Grand potential of free fermions on a two-dimensional net with coordination 2 and 4 at T = 1/2

The infinite net has sites A, B, C and D in each cell (r₁,r₂). The bonds are A–B(1,0), A–C, A–D(0,−1), A–D(1,−1), B–C, C–D, C–D(1,0) and their translates, where a bare letter means cell 0. Spinless fermions hop with the one-particle matrix h, whose elements are −1 on every bond, at zero chemical potential. With Boltzmann's constant 1, bound W = −T ln 2 − Ω, where Ω is the grand potential per site.

Bounds are rounded outwards (lower ones down, upper ones up), and the gaps between them come from the printed numbers.

Over h's eigenvalues ε, Ω = ⟨ε⟩/2 − T⟨ln 2cosh(ε/2T)⟩. So W is the mean of g(x) = (1/2) ln cosh(√x) over the spectrum of x = h². As a sum of T ln(1 + x/ν²) over Matsubara frequencies ν, g has derivatives of alternating sign. The largest absolute row sum of h is 4, so x ≤ 16.

Summing the squares in a row of hᵏ gives the diagonal of h²ᵏ.
At A and C, h²: 4×1² = 4; h⁴: 4² + 2² + 8×1² = 28; h⁶: 2×8² + 7² + 5² + 7×2² + 12×1² = 242; h⁸: 28² + 20² + 2×13² + 4×12² + 2×8² + 4×3² + 13×2² + 18×1² = 2332.
At B, h²: 2×1² = 2; h⁴: 2² + 6×1² = 10; h⁶: 2×5² + 2×2² + 14×1² = 72; h⁸: 10² + 4×9² + 2×8² + 16×2² + 14×1² = 630.
At D, h²: 4×1² = 4; h⁴: 4² + 2×2² + 8×1² = 32; h⁶: 4×8² + 6×2² + 12×1² = 292; h⁸: 32² + 2×20² + 4×12² + 4×9² + 2×4² + 8×3² + 6×2² + 16×1² = 2868.

For k = 0, 1, …, the moments mₖ = ⟨xᵏ⟩ begin 1, 7/2, 49/2, 212, 4081/2, 20996, 226352, 2526426. The means of (16 − x)xᵏ begin 25/2, 63/2, 180, 2703/2, 11652, 109584.

A Gauss, Radau or Lobatto rule replaces the spectrum by a few weighted nodes with the same moments up to order K, fixing none, one or both ends of x's range as nodes. The others are the roots of a polynomial that is orthogonal under the weight which vanishes at those ends. The rule integrates a Hermite interpolant of g, whose remainder has one sign, so rules with a node at 0 give lower bounds and the others upper bounds.
K = 1: Lobatto gives (25/32) g(0) + (7/32) g(16), so W ≥ 0.361.
   Gauss gives g(7/2), so W ≤ 0.601.
K = 2: Radau gives (1/2) g(0) + (1/2) g(7), so W ≥ 0.489.
   Radau gives (625/674) g(63/25) + (49/674) g(16) ≈ 0.434 + 0.120, so W ≤ 0.554.
K = 3: Lobatto gives (559/1280) g(0) + (343/640) g(40/7) + (7/256) g(16) ≈ 0 + 0.457 + 0.045, so W ≥ 0.502.
   Gauss, from the roots of 49x² − 505x + 567, gives 0.71353 g(1.2823) + 0.28647 g(9.0238) ≈ 0.1920 + 0.3313, so W ≤ 0.524.
K = 4: Radau, from the roots of 189x² − 2597x + 6731, gives 0.33754 g(0) + 0.48565 g(3.4662) + 0.17681 g(10.275) ≈ 0 + 0.2896 + 0.2222, so W ≥ 0.5118.
   Radau, from the roots of 1677x² − 14965x + 13563, gives 0.65304 g(1.0238) + 0.335795 g(7.8999) + 0.0111682 g(16) ≈ 0.1446 + 0.3561 + 0.0185, so W ≤ 0.5192.
K = 5: Lobatto, from the roots of 4521x² − 55008x + 120359, gives 0.3040 g(0) + 0.46705 g(2.8606) + 0.22387 g(9.3067) + 0.005032 g(16) ≈ 0 + 0.2409 + 0.2641 + 0.0083, so W ≥ 0.5133.
   Gauss, from the roots of 4544x³ − 79037x² + 332901x − 192075, gives 0.54739 g(0.68354) + 0.342453 g(5.5323) + 0.110152 g(11.178) ≈ 0.08450 + 0.28560 + 0.14603, so W ≤ 0.5162.
K = 6: Radau, from the roots of 64025x³ − 1325681x² + 7604288x − 10258199, gives 0.24849 g(0) + 0.41725 g(1.9487) + 0.26064 g(6.983) + 0.073620 g(11.77) ≈ 0 + 0.1590 + 0.2547 + 0.1008, so W ≥ 0.5145.
   Radau, from the roots of 1171031x³ − 18487055x² + 69001664x − 34282473, gives 0.51069 g(0.58518) + 0.34000 g(4.8178) + 0.1471 g(10.38) + 0.002249 g(16) ≈ 0.06839 + 0.25740 + 0.18610 + 0.00372, so W ≤ 0.5157.

Gaps are relative to the last row's midpoint, W ≈ 0.515, and some odd K are skipped.
K | W ≥ | W ≤ | gap/W
6 | 0.5145 | 0.5157 | 0.23%
7 | 0.51480 | 0.51522 | 0.082%
8 | 0.51497 | 0.51514 | 0.033%
10 | 0.515029 | 0.515056 | 0.0052%
12 | 0.5150368 | 0.5150409 | 0.00080%
14 | 0.51503822 | 0.51503890 | 0.00013%
15 | 0.51503833 | 0.51503862 | 5.6×10⁻⁵%
These rules and 20 exact moments took 0.2 s. The high-temperature series begins 7/8 − 49/48 + 106/45 − 9911/1440 ≈ −4.673, with growing terms. Over a range of T, K = 8 gives:
T | W ≥ | W ≤
2 | 0.204751 | 0.204752
1 | 0.353585 | 0.353587
1/2 | 0.51497 | 0.51514
1/4 | 0.6355 | 0.6392
1/8 | 0.704 | 0.718

The derivatives of ½√x tanh(√x/2T) and of √x alternate too. At K = 15, the first gives the energy −0.7272426 ≤ ⟨H − μN⟩ ≤ −0.7272390 per site, hence for the entropy s = (⟨H − μN⟩ − Ω)/T, 0.2687386 ≤ s ≤ 0.2687465. The second gives −0.796 ≤ Ω ≤ −0.785 at T = 0.